Closed-walk bounds for the Kitaev model on a bond-depleted honeycomb lattice, K = (1, 1, 1)

Spins 1/2, with their three Pauli matrices Γ, sit on an infinite honeycomb lattice with 1/9 of its bonds removed. Its 2D cell has six sites (A1 to A4, B1, B2), and A4(−1,1) is A4 shifted by (−1,1) cells. Each cell's eight bonds form three symmetry classes:
class 1, K₁ = 1: A1–A4(−1,1), A2–A3(0,−1) (making dimers)
class 2, K₂ = 1: A1–B1, A2–B1, A3–B2, A4–B2 (making three-site paths)
class 3, K₃ = 1: A1–A3, A2–A4 (making dimers)
A site uses a different Γ for each of its bonds in H = Σ K ΓᵢΓⱼ. Bound the ground-state energy per site, e, without assuming a flux sector.

Bounds are rounded outwards (lower ones down, upper ones up), and any percentage after “over” down. Gaps come from the printed bounds.

Kitaev's mapping turns H into free Majorana fermions with conserved bond signs uᵢⱼ = −uⱼᵢ = ±1. For the best signs, e = −⟨|ε|⟩/2, averaged over the eigenvalues ε of Mᵢⱼ = iKuᵢⱼ. Row sums show |ε| ≤ 3. The moments μₙ = ⟨εⁿ⟩ count closed walks, and odd loops cancel against their reverses. Let w₁, w₂ be the mean product of iu around these loops, from −1 (π flux) to 1:
w₁: A1–A3–B2–A4–A2–B1, one hexagon a cell
w₂: A1–A3–A2(0,1)–B1(0,1)–A1(0,1)–A4(−1,2)–A2(−1,2)–A3(−1,1)–B2(−1,1)–A4(−1,1), one decagon a cell
With ΣK² = 3 at A1 and 2 at B1,
  μ₂ = 8/3
  μ₄ = 12
  μ₆ = 188/3 + 2w₁
  μ₈ = 1052/3 + (80/3)w₁
  μ₁₀ = 6128/3 + (770/3)w₁ + (10/3)w₂

Cauchy–Schwarz gives e ≥ −√μ₂/2 ≥ −0.8165. An even polynomial that touches t = |ε| from above at 1 and 5/2 uses more:
  1475 + 2211t² − 272t⁴ + 16t⁶ − 3430t = (t − 1)²(2t − 5)²(59 + 28t + 4t²) ≥ 0.
Averaging gives 3430⟨|ε|⟩ ≤ 15329/3 + 32w₁, which is at most 15425/3, at w₁ = 1. So e ≥ −3085/4116 > −0.7496.

For a trial sector, take u = 1 along each bond as listed, but −1 on A2–A3(0,−1), repeated in every cell. Then w₁ = 1 and w₂ = 1, and this sector has μ₄ = 12 and μ₆ = 194/3. Hölder's inequality gives e ≤ −√(μ₂³/μ₄)/2 ≤ −0.6285, and polynomials under |ε| of degree 8, 12, 16, 20 and 60 give −0.6972, −0.7169, −0.7259, −0.7295 and −0.7337. An uncertified band sum is −0.7340.

Any even polynomial above |ε| on [0, 3] bounds e from below once every loop is given its worst flux. A linear program picks one of each degree, and Sturm's theorem checks it. The last two columns describe the uncertified optimum, and like the gap they use the loop relations.
degree | loop types | e ≥ | with loop relations | relative gap to −0.7337 | touches at t | w₁, w₂
2 | 0 | −0.8165 | −0.8165 | 11% | 1.6 | –
4 | 0 | −0.7765 | −0.7765 | 5.8% | 1.4, 3.0 | –
6 | 1 | −0.7487 | −0.7487 | 2.0% | 1.0, 2.4 | 1
8 | 1 | −0.7443 | −0.7443 | 1.4% | 0.9, 2.3, 3.0 | 1
10 | 2 | −0.7393 | −0.7393 | 0.76% | 0.8, 1.8, 2.5 | 1, 1
12 | 3 | −0.7384 | −0.7380 | 0.59% | 0.7, 1.7, 2.5, 3.0 | 1, 1
14 | 6 | −0.7371 | −0.7363 | 0.35% | 0.7, 1.4, 2.2, 2.6 | 1, 1
16 | 7 | −0.7368 | −0.7359 | 0.30% | 0.6, 1.4, 2.2, 2.6, 3.0 | 1, 1
18 | 14 | −0.7366 | −0.7353 | 0.22% | 0.6, 1.2, 1.9, 2.4, 2.7 | 1, 1
20 | 23 | −0.7366 | −0.7351 | 0.19% | 0.6, 1.2, 1.8, 2.3, 2.6, 3.0 | 1, 1
The 440 loop relations at degree 20 are the linear inequalities that follow when two loops' signs fix that of a third.

The best lower bound is the table's entry for degree 20 with loop relations, from a separate polynomial that isn't printed. So −0.7351 ≤ e ≤ −0.7337. At degree 20 with the loop relations, w₁ ≤ 0.85 would force e ≥ −0.7335, so over 92% of those hexagons have zero flux. The 0.0014 between the bounds is too wide for this energy argument to fix the sign of w₂.